Density-matrix conditions for a seven-site cluster with 11 bonds in the Hubbard model

The seven sites have one orbital each, and the 11 bonds are 1–2–…–7, 2–5, 3–5, 3–6, 3–7 and 5–7. The Hamiltonian is H = −t Σ hᵢⱼ + U Σ nᵢ↑nᵢ↓, where hᵢⱼ = Σσ (c†ᵢσ cⱼσ + h.c.) hops along a bond. Here t = −1 and U = 3, so energies are in units of |t|.

We bound E₀, the lowest energy of this finite lattice model with four electrons and any spin, by minimizing ⟨H⟩ under conditions that every two-electron density matrix obeys. The dual solutions are verified in interval arithmetic.

Bounds are rounded outwards (lower ones down, upper ones up). Gaps, gains and their percentages come from the printed numbers.

The one-electron levels are −2.241, −1 (twice), −0.740, 0.331, 1 and 3.650, so four free electrons leave an open shell, with two in the two orbitals at −1. The best determinant found, with Sᶻ = 1, gives E₀ ≤ −5.4242 and a Lanczos vector of spin 1 over 441 determinants gives E₀ ≤ −5.6155, a correlation energy of 0.1913.

Averaged over spin rotations and the four permutations of the sites that preserve H, the one- and two-electron density matrices have 287 distinct entries, which fix ⟨H⟩ and are tied by ⟨Σnᵢ⟩ = 4 and ⟨c†c(Σnᵢ − 4)⟩ = 0. Condition D asks for ⟨A†A⟩ ≥ 0 for every combination A of products cc, which gives blocks of 28 singlet and 21 triplet pairs. Alone, it lets all 6 electron pairs take the ground state of two electrons with the one-body terms divided by 3. That energy is at least −1.3273 for a singlet and −1.0804 for a triplet, so E₀ ≥ 6×(−1.3273) = −7.9638. This puts 3.58 electrons in one orbital.

Q does the same for c†c†, and G for c†c less a constant, with 49 charge and 49 spin operators. T1 and T2 ask for ⟨A†A + AA†⟩ ≥ 0 with A made of ccc or of c†cc, in which three-electron terms cancel; T2 has 343 spin-½ and 147 spin-3/2 operators. Symmetry splits the blocks further.

conditions | largest block | seconds | E₀ ≥ | gap/correlation energy
DQ | 17 | 0.07 | −5.923 | 161%
DG | 27 | 0.1 | −5.721 | 55%
DQG | 27 | 0.1 | −5.7128 | 51%
DQG + T1 | 50 | 0.3 | −5.6937 | 41%
DQG + T2 terms within a bond | 35 | 0.2 | −5.7128 | 51%
DQG + T2 terms on any two sites | 71 | 0.3 | −5.7116 | 50%
DQG + T1 + T2 | 155 | 1.8 | −5.6359 | 11%

The optima found violate the missing conditions by these lowest eigenvalues, for A with a unit vector of coefficients over distinct products of spin orbitals.

optimum | Q (singlet, triplet) | G (charge, spin) | T1 (spin ½, 3/2) | T2 (spin ½, 3/2)
D | −0.90, −0.90 | −0.65, −3.6 | −0.96, −0.96 | −3.6, −3.6
DQ | imposed | −0.067, −0.099 | −0.046, −0.039 | −0.13, −0.14
DG | −0.020, ≥ 0 | imposed | −0.034, −0.013 | −0.053, −0.034
DQG | imposed | imposed | −0.020, −0.014 | −0.034, −0.035
DQG + T1 | imposed | imposed | imposed | −0.035, −0.027

A most violated T2 operator at the DQG optimum has 0%, 17% and 83% of its weight on one, two and three sites. Of the 0.0769 that T1 and T2 gain together, T1 alone brings 25% and T2 within bonds 0%. Taking one block out of DQG lowers its unrounded bound by 0.718 for D's singlets, 0.123 for G's spin block, 0.026 for G's charge block, 0.022 for D's triplets and 0.008 for Q's singlets, and by under 0.001 for Q's triplets. Some of the uncertified optimal moments compare with the symmetry-averaged trial state's as follows.

moment | DQ | DQG | all five | trial state
⟨n₁⟩ | 0.303 | 0.315 | 0.274 | 0.232
⟨n₂⟩ | 0.564 | 0.565 | 0.563 | 0.558
⟨n₃⟩ | 0.695 | 0.722 | 0.774 | 0.809
⟨n₄⟩ | 0.425 | 0.382 | 0.348 | 0.337
⟨n₆⟩ | 0.659 | 0.647 | 0.633 | 0.628
⟨n₁↑n₁↓⟩ | 0.001 | 0.001 | 0.002 | 0.002
⟨n₂↑n₂↓⟩ | 0.013 | 0.028 | 0.031 | 0.032
⟨n₃↑n₃↓⟩ | 0.018 | 0.031 | 0.045 | 0.051
⟨n₄↑n₄↓⟩ | 0.003 | 0.007 | 0.008 | 0.009
⟨n₆↑n₆↓⟩ | 0.003 | 0.008 | 0.008 | 0.009
⟨h₁₂⟩ | −0.716 | −0.758 | −0.734 | −0.701
⟨h₂₃⟩ | −0.749 | −0.718 | −0.729 | −0.740
⟨h₃₄⟩ | −0.717 | −0.684 | −0.642 | −0.623
⟨h₃₅⟩ | 0.064 | −0.067 | −0.262 | −0.382
⟨h₃₆⟩ | −0.458 | −0.428 | −0.404 | −0.387
⟨S₁·S₂⟩ | −0.043 | −0.029 | −0.032 | −0.029
⟨S₂·S₃⟩ | −0.120 | −0.115 | −0.120 | −0.119
⟨S₃·S₄⟩ | −0.089 | −0.056 | −0.038 | −0.036
⟨S₃·S₅⟩ | 0.0001 | 0.028 | 0.082 | 0.112
natural occupation 1 | 1.923 | 1.859 | 1.855 | 1.857
natural occupation 2 | 1.000 | 1.006 | 0.996 | 1.000
natural occupation 3 | 0.663 | 0.755 | 0.905 | 1.000
natural occupation 4 | 0.330 | 0.322 | 0.200 | 0.114

As U varies, the first three rungs give these lower bounds.

U | best determinant | trial spin | E₀ ≤ | DQ | DG | DQG | last gap/correlation energy
−4 | −11.441 | 0 | −11.715 | −25.813 | −11.791 | −11.768 | 19%
1 | −6.055 | 1 | −6.091 | −6.169 | −6.111 | −6.108 | 47%
2 | −5.692 | 1 | −5.811 | −6.005 | −5.871 | −5.863 | 44%
4 | −5.257 | 1 | −5.478 | −5.876 | −5.628 | −5.622 | 65%
8 | −4.994 | 1 | −5.213 | −5.798 | −5.465 | −5.460 | 113%
16 | −4.980 | 1 | −5.061 | −5.754 | −5.374 | −5.368 | 379%